Lattice gas on the Shastry–Sutherland lattice, with a hard core, V₇, V₈, V₉ and V₉′

The infinite Shastry–Sutherland lattice has sites (1,−2), (−2,−1), (2,1), (−1,2), repeated with periods (6,0) and (0,6), with metric R² = x² + y². Each site has an occupation n = 0 or 1, and H = Σ V nᵢnⱼ, counting each pair once, with couplings labelled by symmetry class. No two particles may form a pair of class 1, 2, 3, 4, 5 or 6.

class | R² | example | pairs per site
1 | 8 | (4,−1) to (2,1) | 1/2
2 | 10 | (2,1) to (−1,2) | 2
3 | 20 | (−2,−1) to (2,1) | 1
4 | 32 | (1,−2) to (5,2) | 1/2
5 | 34 | (1,−2) to (−4,1) | 2
6 | 36 | (−4,1) to (2,1) | 2
7 | 58 | (−5,−2) to (2,1) | 2
8 | 68 | (4,−1) to (−4,1) | 1
9 | 72 | (1,−2) to (−5,4) | 1
9′ | 72 | (−5,−2) to (1,4) | 1

Bound the least energy per site E₀ at each density θ from 0 to close packing, for (V₇, V₈, V₉, V₉′) = (6, 3, 3, 1), (3, 1, 2, −2), (20, 3, 3, 11), (5, 2, −2, 2), (8, 3, −5, 5), (10, 7, 6, 6) and (20, −20, 19, 5).

With spatial averages θ = ⟨n⟩ and P = ⟨nᵢnⱼ⟩, the energy per site is E = 2V₇P₇ + V₈P₈ + V₉P₉ + V₉′P₉′. An inequality that holds in every state of a small cluster can be averaged over all the cluster's symmetry images. That makes it a linear constraint on these moments in any configuration, periodic or not. Below, a, b, c, … are the values on a cluster's sites, in order, and brackets give the classes of their pairs. Coexisting domains of two structures attain the chord between their points (θ, E). Kanamori's method proves a chord to be E₀ by writing E minus the chord as a sum of nonnegative terms.

For (6, 3, 3, 1), E = 12P₇ + 3P₈ + 3P₉ + P₉′. A search of periodic cells suggests these structures, with moments (θ, P₇, P₈, P₉, P₉′):
I: the empty lattice; (0, 0, 0, 0, 0); E = 0
II: particles only at (−2,−7), (2,1), (−7,2), (7,10), with periods (18,0), (0,18) (36-site cell); (1/9, 0, 0, 0, 0); E = 0
III: particles only where 5x − y ≡ 1, 5 mod 24 (16-site cell); (1/8, 0, 0, 0, 1/8); E = 1/8
IV: particles only where 4x + y ≡ 0, 5 mod 15 (20-site cell); (3/20, 1/20, 1/10, 1/10, 1/20); E = 5/4

Chord I–II is exact, as E = 12P₇ + 3P₈ + 3P₉ + P₉′ ≥ 0.
On the 9-site cluster a (1,−2), b (−2,−1), c (4,−1), d (2,1), e (−1,2), f (5,2), g (1,4), k (−2,5), l (4,5) [ab, ac, ad, ae, af, ag, bc, bd, be, bg, bk, cd, ce, cf, cg, cl, de, df, dg, dk, dl, ef, eg, ek, el, fg, fl, gk, gl, kl excluded; ak, al, bf, fk in class 7; bl in 9; ck in 9′], the integer N = a+b+c+d+e+f+g+k+l has ⟨N⟩ = 9θ and ⟨N²⟩ = 9θ + 8P₇ + 2P₉ + 2P₉′, so (N−1)(N−2) ≥ 0 gives L₁ = 1 − 9θ + 4P₇ + P₉ + P₉′ ≥ 0.
Chord II–III is exact, as E − (9θ − 1) = L₁ + 8P₇ + 3P₈ + 2P₉ ≥ 0.
On the triangle a (1,−2), b (−1,2), c (7,4) [ab excluded; bc in 8; ac in 9′], (a+b−c)(a+b−c−1) ≥ 0 gives L₂ = θ − P₈ − P₉′ ≥ 0.
On a (−1,−4), b (1,−2), c (−2,−1), d (4,−1), e (−4,1), f (2,1), g (−1,2), k (1,4) [ab, ac, ad, ae, af, ag, bc, bd, be, bf, bg, bk, cd, ce, cf, cg, ck, df, dg, dk, ef, eg, ek, fg, fk, gk excluded; ak, de in 8], N = a+b+c+d+e+f+g+k has ⟨N⟩ = 8θ and ⟨N²⟩ = 8θ + 4P₈, so (N−1)(N−2) ≥ 0 gives L₃ = 1 − 8θ + 2P₈ ≥ 0.
Chord III–IV is exact, as E − (45θ − 11/2) = 3L₁ + 2L₂ + (5/2)L₃ ≥ 0.
On (1,−2), (2,1), (−5,4) [ab excluded; bc in 7; ac in 9], (a+b−c)(a+b−c−1) ≥ 0 gives L₄ = θ − P₇ − P₉ ≥ 0.
On a (−1,−4), b (7,−2), c (5,2), d (1,4) [bc, cd excluded; ab, ad in 8; bd in 9; ac in 9′], N = b+c+d−a has ⟨N⟩ = 2θ and ⟨N²⟩ = 4θ − 4P₈ + 2P₉ − 2P₉′, so N(N−1) ≥ 0 gives L₅ = θ − 2P₈ + P₉ − P₉′ ≥ 0.
On a (1,−2), b (−2,−1), c (4,−1), d (−4,1), e (2,1), f (−1,2), g (1,4), k (−2,5) [ab, ac, ad, ae, af, ag, bc, bd, be, bf, bg, bk, ce, cf, cg, de, df, dg, dk, ef, eg, ek, fg, fk, gk excluded; ak in 7; cd in 8; ck in 9′], N = a+b+c+d+e+f+g+k has ⟨N⟩ = 8θ and ⟨N²⟩ = 8θ + 2P₇ + 2P₈ + 2P₉′, so (N−1)(N−2) ≥ 0 gives L₆ = 1 − 8θ + P₇ + P₈ + P₉′ ≥ 0.
Also 3/20 − θ = (1/20)L₃ + (1/10)L₄ + (1/10)L₅ + (1/10)L₆, so IV is close-packed.

So at chemical potential μ the ground state has θ = 1/9 for 0 < μ < 9 and θ = 1/8 for 9 < μ < 45. A linear program at fixed θ also bounds E₀, starting from the range that the one-site moment leaves each term alone (Fréchet's inequalities). The table gives its bound at the θ of II, III and IV as larger clusters are admitted, and the worst gap there, relative to |E| = 5/4 of IV.

θ | 1/9 | 1/8 | 3/20 | gap
each term alone (Fréchet) | 0 | 0 | 0 | 100%
plus L on ≤ 3 sites | 0 | 0 | 0 | 100%
plus L on ≤ 4 sites | 0 | 0 | 0 | 100%
plus L on ≤ 8 sites | 0 | 0 | 5/4 | 10%
plus L on ≤ 9 sites | 0 | 1/8 | 5/4 | 0

For (3, 1, 2, −2), E = 6P₇ + P₈ + 2P₉ − 2P₉′. The candidates are:
I: θ = 0, E = 0
III: θ = 1/8, E = −1/4
IV: θ = 3/20, E = 1/2

Chord I–III is exact, as E + 2θ = 2L₂ + 6P₇ + 3P₈ + 2P₉ ≥ 0.
Chord III–IV is exact, as E − (30θ − 4) = (3/2)L₁ + 3L₂ + (5/2)L₃ + (1/2)L₅ ≥ 0.
So θ = 1/8 for −2 < μ < 30. At θ = 3/20 the linear program's bound, with Fréchet's inequalities always kept, drops from 1/2 to 0 without L₃ and 9/20 without L₅. No other single L matters there.

For (20, 3, 3, 11), E = 40P₇ + 3P₈ + 3P₉ + 11P₉′. The candidates are:
I: θ = 0, E = 0
II: θ = 1/9, E = 0
V: particles only where x − y ≡ 1, 11 mod 24 (16-site cell); (1/8, 0, 1/8, 1/8, 0); E = 3/4
IV: θ = 3/20, E = 63/20

Chord I–II is exact, as E = 40P₇ + 3P₈ + 3P₉ + 11P₉′ ≥ 0.
On a (1,−2), b (−2,−1), c (4,−1), d (−4,1), e (2,1), f (−1,2), g (5,2), k (1,4), l (−2,5), m (4,5), o (2,7), add these lines, whose means follow the arrows:
  −2(a + b + c + e + f + g + k + l + m) → −18θ
  2(al + am + bg + gl) → 8P₇
  cd + co → 2P₈
  2bm − 2do → 0, in class 9
  2cl → 2P₉′
Over 26 allowed states the least sum is −2, so L₇ = 1 − 9θ + 4P₇ + P₈ + P₉′ ≥ 0.
Chord II–V is exact, as E − (54θ − 6) = 3L₁ + 3L₇ + 16P₇ + 5P₉′ ≥ 0.
Chord V–IV is exact, as E − (96θ − 45/4) = 8L₁ + (1/4)L₂ + 5L₄ + (13/4)L₇ ≥ 0.
So θ = 1/9 for 0 < μ < 54 and θ = 1/8 for 54 < μ < 96. At θ = 3/20 the linear program's bound drops from 63/20 to 29/10 without L₄. No other single L matters there.

For (5, 2, −2, 2), E = 10P₇ + 2P₈ − 2P₉ + 2P₉′. The candidates are:
I: θ = 0, E = 0
VI: particles only where x − y ≡ 1, 2 mod 15 (20-site cell); (1/10, 0, 0, 1/10, 0); E = −1/5
VII: particles only where x + y ≡ 1 mod 12 (8-site cell); (1/8, 0, 0, 1/8, 1/8); E = 0
IV: θ = 3/20, E = 3/5

Chord I–VI is exact, as E + 2θ = 2L₄ + 12P₇ + 2P₈ + 2P₉′ ≥ 0.
On a (−1,−4), b (5,−4), c (1,−2), d (−2,−1), e (4,−1), f (−4,1), g (2,1), k (−1,2), l (5,2), m (1,4), o (−2,5), p (4,5), add:
  b − (a + c + d + e + f + g + k + l + m + o) → −9θ
  bd + co + dl + lo → 4P₇
  am + ef → 2P₈
  −bk → −P₉
  al + eo → 2P₉′
  fp − bm → 0, in a further class 10, with R² = 80
  ao + fl − 2bp → 0, in a further class 11, with R² = 82
Over 35 allowed states the least sum is −1, so L₈ = 1 − 9θ + 4P₇ + 2P₈ − P₉ + 2P₉′ ≥ 0.
Chord VI–VII is exact, as E − (8θ − 1) = L₄ + L₈ + 7P₇ ≥ 0.
Chord VII–IV is exact, as E − (24θ − 3) = L₂ + 2L₄ + 3L₇ ≥ 0.
So θ = 1/10 for −2 < μ < 8 and θ = 1/8 for 8 < μ < 24. At θ = 3/20 the linear program's bound drops from 3/5 to 1/2 without L₄. No other single L matters there.

For (8, 3, −5, 5), E = 16P₇ + 3P₈ − 5P₉ + 5P₉′. The candidates are:
I: θ = 0, E = 0
VI: θ = 1/10, E = −1/2
V: θ = 1/8, E = −1/4
IV: θ = 3/20, E = 17/20

Chord I–VI is exact, as E + 5θ = 5L₄ + 21P₇ + 3P₈ + 5P₉′ ≥ 0.
Chord VI–V is exact, as E − (10θ − 3/2) = (7/2)L₄ + (3/2)L₈ + (27/2)P₇ + 2P₉′ ≥ 0.
Chord V–IV is exact, as E − (44θ − 23/4) = 2L₁ + (3/4)L₂ + 7L₄ + (15/4)L₇ ≥ 0.
So θ = 1/10 for −5 < μ < 10 and θ = 1/8 for 10 < μ < 44. At θ = 3/20 the linear program's bound drops from 17/20 to 1/2 without L₄. No other single L matters there.

For (10, 7, 6, 6), E = 20P₇ + 7P₈ + 6P₉ + 6P₉′. The candidates are:
I: θ = 0, E = 0
II: θ = 1/9, E = 0
III: θ = 1/8, E = 3/4
VIII: particles only at (4,−13), (−2,−7), (8,−5), (2,1), (−7,2), (−1,8), (7,10), (−5,16), with periods (18,0), (0,30) (60-site cell); (2/15, 1/30, 1/30, 0, 1/15); E = 13/10
IV: θ = 3/20, E = 13/5

Chord I–II is exact, as E = 20P₇ + 7P₈ + 6P₉ + 6P₉′ ≥ 0.
On a (1,−2), b (−2,−1), c (4,−1), d (−4,1), e (2,1), f (−1,2), g (5,2), k (−5,4), l (1,4), m (−2,5), o (4,5), p (2,7), r (−1,8), add:
  −2(a + b + c + e + f + g + l + m + o) → −18θ
  2(am + ao + bg + gm) − (dr + kp) → 6P₇
  cd + cp → 2P₈
  2bo + ak + gr − 2dp → 2P₉
  2cm → 2P₉′
Over 46 allowed states the least sum is −2, so L₉ = 1 − 9θ + 3P₇ + P₈ + P₉ + P₉′ ≥ 0.
Chord II–III is exact, as E − (54θ − 6) = 2L₁ + 4L₉ + 3P₈ ≥ 0.
Chord III–VIII is exact, as E − (66θ − 15/2) = 2L₁ + (3/2)L₃ + 4L₉ ≥ 0.
On a (−1,−4), b (1,−2), c (−2,−1), d (4,−1), e (−4,1), f (2,1), g (−1,2), k (5,2), l (1,4), m (−2,5), add:
  −(a + b + c + d + e + f + g + l) → −8θ
  −km → −P₇
  al + de → 2P₈
  ak → P₉′
Over 21 allowed states the least sum is −1, so L₁₀ = 1 − 8θ − P₇ + 2P₈ + P₉′ ≥ 0.
Chord VIII–IV is not proved: E − (78θ − 201/22) = (58/11)L₁ + (61/22)L₃ + (4/11)L₅ + (12/11)L₁₀ + (4/11)P₉ ≥ 0 falls 2/55 short, at moments (3/22, 1/22, 1/22, 0, 1/22) for which no structure was found.
So θ = 1/9 for 0 < μ < 54 and θ = 1/8 for 54 < μ < 66. This leaves out the structures next to an unproved chord.

For (20, −20, 19, 5), E = 40P₇ − 20P₈ + 19P₉ + 5P₉′. The candidates are:
I: θ = 0, E = 0
IX: particles only at (4,−7), (2,1), (−7,2), (−5,10), with periods (18,0), (0,18) (36-site cell); (1/9, 0, 1/18, 0, 0); E = −10/9
V: θ = 1/8, E = −1/8
X: particles only at (−2,−13), (4,−7), (−4,−5), (2,1), (−7,2), (5,8), (−5,10), (7,16), with periods (18,0), (0,30) (60-site cell); (2/15, 1/30, 1/10, 1/15, 0); E = 3/5
IV: θ = 3/20, E = 43/20

Chord I–IX is exact, as E + 10θ = 10L₅ + 40P₇ + 9P₉ + 15P₉′ ≥ 0.
Chord IX–V is exact, as E − (71θ − 9) = 9L₁ + 10L₅ + 4P₇ + 6P₉′ ≥ 0.
On a (1,−2), b (−2,−1), c (−4,1), d (2,1), e (−1,2), f (5,2), g (1,4), k (7,4), l (−2,5), m (−4,7), o (2,7), add:
  2k − (a + c + d + e + f + g + l + m + o) → −7θ
  al + fl → 2P₇
  −2ek → −2P₈
  co → P₉
  dm → P₉′
  ao + cf − 2kl → 0, in class 11
  am + fm − 2bk → 0, in a further class 13, with R² = 106
Over 33 allowed states the least sum is −1, so L₁₁ = 1 − 7θ + 2P₇ − 2P₈ + P₉ + P₉′ ≥ 0.
Chord V–X is exact, as E − (87θ − 11) = 9L₁ + 8L₅ + 2L₁₁ + 2P₉′ ≥ 0.
On a (2,−5), b (−1,−4), c (5,−4), d (1,−2), e (7,−2), f (−2,−1), g (4,−1), k (−4,1), l (2,1), m (8,1), o (−1,2), p (5,2), r (1,4), s (7,4), t (4,5), add:
  4k − (b + c + m + t) − 2(a + f + o + r + s) − 3(d + e + g + l + p) → −25θ
  2(ap + fp) + ao + dm + dt + et → 8P₇
  be + os − 4gk → −2P₈
  2er + am + co → 4P₉
  2ds + bp → 3P₉′
  2eo − 2kt → 0, in class 10
  2ef + ar + ct − 4kp → 0, in class 11
  2fs + as + bm − 4ck → 0, in class 13
Over 72 allowed states the least sum is −3, so L₁₂ = 3 − 25θ + 8P₇ − 2P₈ + 4P₉ + 3P₉′ ≥ 0.
Chord X–IV is exact, as E − (93θ − 59/5) = (39/5)L₁ + (34/5)L₅ + (14/5)L₁₁ + (2/5)L₁₂ ≥ 0.
So θ = 1/9 for −10 < μ < 71, θ = 1/8 for 71 < μ < 87 and θ = 2/15 for 87 < μ < 93.

The searches whose results were kept took 0.6 s, with candidate clusters and inequalities already listed.